Eleven impenetrable particles of unequal masses

Point particles of masses 4, 3, 4, 3, 4, 2, 3, 3, 3, 4 and 4 keep that order in a hard box of length 1. H = −Σ(1/mᵢ)∂ᵢ², and ψ vanishes at every contact, so this is a billiard in an 11-simplex. Bound its ground energy E, in units of π².

Bounds are rounded outwards (lower ones down, upper ones up). Percentages come from the printed bounds.

Equal masses m are free fermions with E = 506/m, and adding mass lowers E, so 253/2 ≤ E ≤ 253.

Let s₀, …, s₁₁ be the gaps. Their product φ is positive, and its local energy Hφ/φ, whose minimum is a lower bound (Barta), is 1/(2s₀s₁) + 2/(3s₁s₂) + 1/(2s₂s₃) + 2/(3s₃s₄) + 1/(2s₄s₅) + 1/(s₅s₆) + 2/(3s₆s₇) + 2/(3s₇s₈) + 2/(3s₈s₉) + 1/(2s₉s₁₀) + 1/(2s₁₀s₁₁). Apply AM–GM with the weights (7, 6, 5, 7, 5, 8, 6, 6, 6, 5, 8)/69. The resulting monomial is least at s = (7, 13, 11, 12, 12, 13, 14, 12, 12, 11, 13, 8)/138, so π²E ≥ 8×69³/(7⁷·8⁸·11²²·12⁴⁸·13³⁹·14¹⁴·16⁸·18²⁴·20¹⁵·21⁷·28⁷·32⁸)^(1/69), or E ≥ 94.50.

Dropping the kinetic energy of every (k + 1)-th particle turns it into a wall that may stand anywhere. A block between walls costs e/length², and by Hölder the blocks together cost at least (Σ∛e)³. Unequal blocks are triangles and tetrahedra, certified by finite elements. Their e and all cube roots are rounded down.

k | frozen particles | blocks' masses and e | cost
1 | 1, 3, 5, 7, 9, 11 | (3) 1/3; (3) 1/3; (2) 1/2; (3) 1/3; (4) 1/4 | (0.693 + 0.693 + 0.793 + 0.693 + 0.629)³ ≥ 42.91
1 | 2, 4, 6, 8, 10 | (4) 1/4; (4) 1/4; (4) 1/4; (3) 1/3; (3) 1/3; (4) 1/4 | (0.629 + 0.629 + 0.629 + 0.693 + 0.693 + 0.629)³ ≥ 59.41
2 | 1, 4, 7, 10 | (3, 4) 1.450; (4, 2) 1.821; (3, 3) 5/3; (4) 1/4 | (1.131 + 1.221 + 1.185 + 0.629)³ ≥ 72.30
2 | 2, 5, 8, 11 | (4) 1/4; (4, 3) 1.450; (2, 3) 2.062; (3, 4) 1.450 | (0.629 + 1.131 + 1.272 + 1.131)³ ≥ 72.14
2 | 3, 6, 9 | (4, 3) 1.450; (3, 4) 1.450; (3, 3) 5/3; (4, 4) 5/4 | (1.131 + 1.131 + 1.185 + 1.077)³ ≥ 92.59
3 | 1, 5, 9 | (3, 4, 3) 4.304; (2, 3, 3) 5.427; (4, 4) 5/4 | (1.626 + 1.757 + 1.077)³ ≥ 88.71
3 | 2, 6, 10 | (4) 1/4; (4, 3, 4) 3.835; (3, 3, 3) 14/3; (4) 1/4 | (0.629 + 1.565 + 1.671 + 0.629)³ ≥ 90.76
3 | 3, 7, 11 | (4, 3) 1.450; (3, 4, 2) 5.043; (3, 3, 4) 4.237 | (1.131 + 1.714 + 1.618)³ ≥ 88.89
3 | 4, 8 | (4, 3, 4) 3.835; (4, 2, 3) 4.873; (3, 4, 4) 3.888 | (1.565 + 1.695 + 1.572)³ ≥ 112.8

Each particle moves in k of its k + 1 rows, so E ≥ 42.91 + 59.41 ≥ 102.3, E ≥ (72.30 + 72.14 + 92.59)/2 ≥ 118.5 and E ≥ (88.71 + 90.76 + 88.89 + 112.8)/3 ≥ 127.0. From above, try Πsᵃ, with a power a for each gap.

gap | adjacent Σ1/m | a | Σ(1/m)/(2a − 1) | mean s
s₀ | 1/4 | 5/4 | 1/6 | 3.5/48 = 0.073
s₁ | 1/4 + 1/3 = 7/12 | 3/2 | 7/24 | 4/48 = 0.083
s₂ | 1/3 + 1/4 = 7/12 | 3/2 | 7/24 | 4/48 = 0.083
s₃ | 1/4 + 1/3 = 7/12 | 3/2 | 7/24 | 4/48 = 0.083
s₄ | 1/3 + 1/4 = 7/12 | 3/2 | 7/24 | 4/48 = 0.083
s₅ | 1/4 + 1/2 = 3/4 | 7/4 | 3/10 | 4.5/48 = 0.094
s₆ | 1/2 + 1/3 = 5/6 | 7/4 | 1/3 | 4.5/48 = 0.094
s₇ | 1/3 + 1/3 = 2/3 | 3/2 | 1/3 | 4/48 = 0.083
s₈ | 1/3 + 1/3 = 2/3 | 3/2 | 1/3 | 4/48 = 0.083
s₉ | 1/3 + 1/4 = 7/12 | 3/2 | 7/24 | 4/48 = 0.083
s₁₀ | 1/4 + 1/4 = 1/2 | 3/2 | 1/4 | 4/48 = 0.083
s₁₁ | 1/4 | 5/4 | 1/6 | 3.5/48 = 0.073

With Σ(2a + 1) = 48 and the fourth column's sum, Dirichlet's integral gives π²E ≤ 47×46×(401/120)/4. A polynomial factor improves on it:

degree | terms | E ≤ | excess over 127.0 | time
0 | 1 | 183.1 | 44% | 5 ms
1 | 12 | 180.8 | 42% | 6 ms
2 | 78 | 169.2 | 33% | 10 ms
3 | 364 | 165.5 | 30% | 0.2 s

So 127.0 ≤ E ≤ 165.5, where the lower bound is that of k = 3. The last trial state has the mean gaps (0.064, 0.084, 0.084, 0.085, 0.085, 0.094, 0.097, 0.089, 0.089, 0.085, 0.080, 0.064).